Moment hierarchy for the spin-1/2 Heisenberg model on the kagome lattice with centred triangles, J = (1, 1)

Spins 1/2 sit on the infinite kagome lattice with centred triangles. Its 2D cell has five sites (A1 to A3, B1, B2), and A2(0,1) is A2 shifted by (0,1) cells. Each cell's twelve bonds form two symmetry classes:
class 1, J₁ = 1: A1–A2, A1–A2(0,1), A1–A3, A1–A3(−1,1), A2–A3, A2–A3(−1,0) (making a connected net)
class 2, J₂ = 1: A1–B1, A1–B2(0,1), A2–B1, A2–B2, A3–B1, A3–B2(1,0) (spokes, making a connected net)
H = Σ J Sᵢ·Sⱼ counts each bond once, with ħ = 1. Bound the ground-state energy per site, e.

Bounds and proved ranges are rounded outwards (lower ends down, upper ends up), and a tiny safety margin can shift even round values. Gaps and percentages come from the printed numbers.

Let c₁, c₂ be the means of ⟨S·S⟩ over each class. Then e = 1.2 c₁ + 1.2 c₂. Squares give a first bound. Their four-spin terms cancel by S×S = iS, and an unbonded pair is given its extreme S·S.
Let S be A1's spin, and L₁ the sum over A2, A2(0,1), A3, A3(−1,1) and L₂ the sum over B1, B2(0,1). For U = −3S − 0.5 L₁ − 0.5 L₂ + iS×(L₁ + L₂) and V = 1.5 + S·(L₁ + L₂),
  0 ≤ U†·U + V² = 9 + 10S·L₁ + 10S·L₂ + L₁² + 2L₁·L₂ + L₂².
On average S·L₁ = 4c₁, S·L₂ = 2c₂, L₁² ≤ 5 + 4c₁, L₁·L₂ ≤ 1 + 4c₂ and L₂² ≤ 2, so 44c₁ + 28c₂ ≥ −18.
Let S be B1's spin, and L₂ the sum over A1, A2, A3. For U = −1.5 S − 0.5 L₂ + iS×L₂ and V = 0.7 + S·L₂,
  0 ≤ U†·U + V² = 2.1775 + 3.9 S·L₂ + L₂².
On average S·L₂ = 3c₂ and L₂² = 2.25 + 6c₁, so 6c₁ + 11.7 c₂ ≥ −4.4275.
Multiplying by 0.01972 and 0.05536 and adding gives e ≥ −0.60007 + R, with the remainder R = 0.00016 c₁ + 0.00013 c₂ (rounded away from zero). Since c₁ ≥ −3/4 and c₂ ≥ −3/4, R ≥ −0.00022. So e ≥ −0.6003.

Any state bounds e from above. These repeat a unit along the given cell vectors, perhaps with commuting or disjoint gates on top, so that interval arithmetic can evaluate them on the infinite lattice.
optimized unit | repeated by | e ≤
five unentangled spins | (1,0) (0,1) | −0.2 + 10⁻⁶
five spins with 12 commuting gates exp(−iθSᶻSᶻ), one a bond, in local axes | (1,0) (0,1) | −0.3690
one 16-site and one 4-site cluster | (2,−2) (1,1) | −0.3913
one 15-site cluster joined by three 4-site gates | (1,1) (1,−2) | −0.4084

The matrix ⟨P†Q⟩ over any list of operators is positive semidefinite in every state. A ground state averaged over symmetries keeps its energy, so entries can be equated under translations and 12 point operations, and many vanish or coincide by spin symmetries and time reversal. Optimizing over the remaining entries, or moments, is a semidefinite program, whose dual certificate is verified in interval arithmetic. Lists are centred on A1 and B1, with 1 included, and reach is the sum of an operator's sites' distances from the centre, in bonds. For example, with A1, A2, B1 as sites 0 to 2, the matrix's real part, summed over components, includes
P \ Q | S₀ | S₁ | S₂ | iS₀×S₁ | iS₀×S₂
S₀ | 3/4 | c₁ | c₂ | −c₁ | −c₂
S₁ | c₁ | 3/4 | c₂ | c₁ | 0
S₂ | c₂ | c₂ | 3/4 | 0 | c₂
iS₀×S₁ | −c₁ | c₁ | 0 | 3/8 − (1/2)c₁ | (1/2)c₂
iS₀×S₂ | −c₂ | 0 | c₂ | (1/2)c₂ | 3/8 − (1/2)c₂

rung | operators added (how many at each centre) | moments | e ≥ | relative gap to −0.4084 | uncertified c₁, c₂ | seconds
1 | Sᵢ to reach 1 (7+4) | 6 | −0.6001 | 47% | −0.25, −0.25 | <0.1
2 | Sᵢ to reach 4 (69+55) | 74 | −0.6001 | 47% | −0.25, −0.25 | <0.1
3 | Sᵢ·Sⱼ on bonds to reach 4 (36+24) | 139 | −0.5188 | 27% | −0.13, −0.30 | <0.1
4 | Sᵢ×Sⱼ on bonds to reach 5 (60+42) | 374 | −0.4710 | 15% | −0.15, −0.24 | 0.2
5 | rank-2 SᵢSⱼ on bonds to reach 4 (36+24) | 374 | −0.4710 | 15% | −0.15, −0.24 | 0.2
6 | products of spins two steps apart to reach 2 (63+27) | 755 | −0.4700 | 15% | −0.15, −0.24 | 0.5
7 | three-spin products to reach 3 (116+52) | 1347 | −0.4456 | 9.1% | −0.13, −0.24 | 2
8 | Sᵢ·Sⱼ on bonds to reach 8 (148+117); Sᵢ×Sⱼ on bonds to reach 6 (86+63); rank-2 SᵢSⱼ on bonds to reach 6 (86+63); products of spins two steps apart to reach 5 (393+261) | 4398 | −0.4446 | 8.9% | −0.14, −0.24 | 36
Rank 2 is the symmetric traceless part of the tensor product, and pairs two steps apart get all three products. Three-spin products live on connected triples, as Sᵢ(Sⱼ·Sₖ) and Sᵢ·(Sⱼ×Sₖ).

Starting from rung 7's −0.4456, each group of operators is either dropped or extended by one shell, and the extensions' gains were used to choose rung 8:
operators | e ≥ if dropped | next reach (how many) | moments | e ≥ if extended
Sᵢ | −0.4472 | 5 (105+88) | 1729 | −0.4456
Sᵢ·Sⱼ on bonds | −0.4458 | 5 (60+42) | 1469 | −0.4455
Sᵢ×Sⱼ on bonds | −0.4510 | 6 (86+63) | 1568 | −0.4456
rank-2 SᵢSⱼ on bonds | −0.4456 | 5 (60+42) | 1469 | −0.4456
products of spins two steps apart | −0.4459 | 3 (135+81) | 1825 | −0.4453
three-spin products | −0.4700 | 4 (212+124) | 3049 | −0.4453
Dropping three-spin products costs most, 0.0244 or 66% of that rung's gap. Adding Sᵢ·Sⱼ on bonds gained 0.0813 at first, but only 0.0002 of that is lost by dropping them now.

Rung 8 raises the −0.6003 worked out above to −0.4446, with a separate certificate that isn't printed. So −0.4446 ≤ e ≤ −0.4084, which is 0.2084 to 0.2446 below the unentangled state's −0.2. Diagonalizing 20 sites with periods (2,−2) (1,1) gives an uncertified −0.4344. Minimizing and maximizing a mean under rung 7 and e ≤ −0.4084 bounds it too.
symmetry-averaged mean | rung 8, uncertified | best trial state | proved range
c₁ | −0.135 | −0.116 | −0.211 to −0.026
c₂ | −0.235 | −0.224 | −0.314 to −0.130
S·S on A1–B2 (2 steps) | 0.035 | not run | −0.122 to 0.152
S·S on A1–A2(1,0) (2 steps) | 0.022 | not run | −0.170 to 0.199
S·S on A1–A1(1,0) (3 steps) | −0.027 | not run | ≥ −0.397
S·S on A1–B1(1,0) (3 steps) | 0.007 | not run | −0.241 to 0.233
S·S on A1–B2(1,−1) (4 steps) | −0.006 | not run | not run

At other values of J₂, rung 7 and a state with commuting gates, its repeating unit and angles chosen afresh for each row, give these bounds, beside the rung's uncertified means:
J₂ | e ≥ | e ≤ | relative gap | c₁ | c₂ | S·S on A1–B2
0.25 | −0.2972 | −0.2344 | 27% | −0.23 | −0.08 | 0.05
0.5 | −0.3308 | −0.2690 | 23% | −0.20 | −0.14 | 0.04
0.75 | −0.3811 | −0.3170 | 20% | −0.17 | −0.19 | 0.03
1.25 | −0.5217 | −0.4246 | 23% | −0.10 | −0.27 | 0.04
1.5 | −0.6052 | −0.4842 | 25% | −0.07 | −0.29 | 0.02
2 | −0.7853 | −0.6501 | 21% | −0.03 | −0.31 | −0.01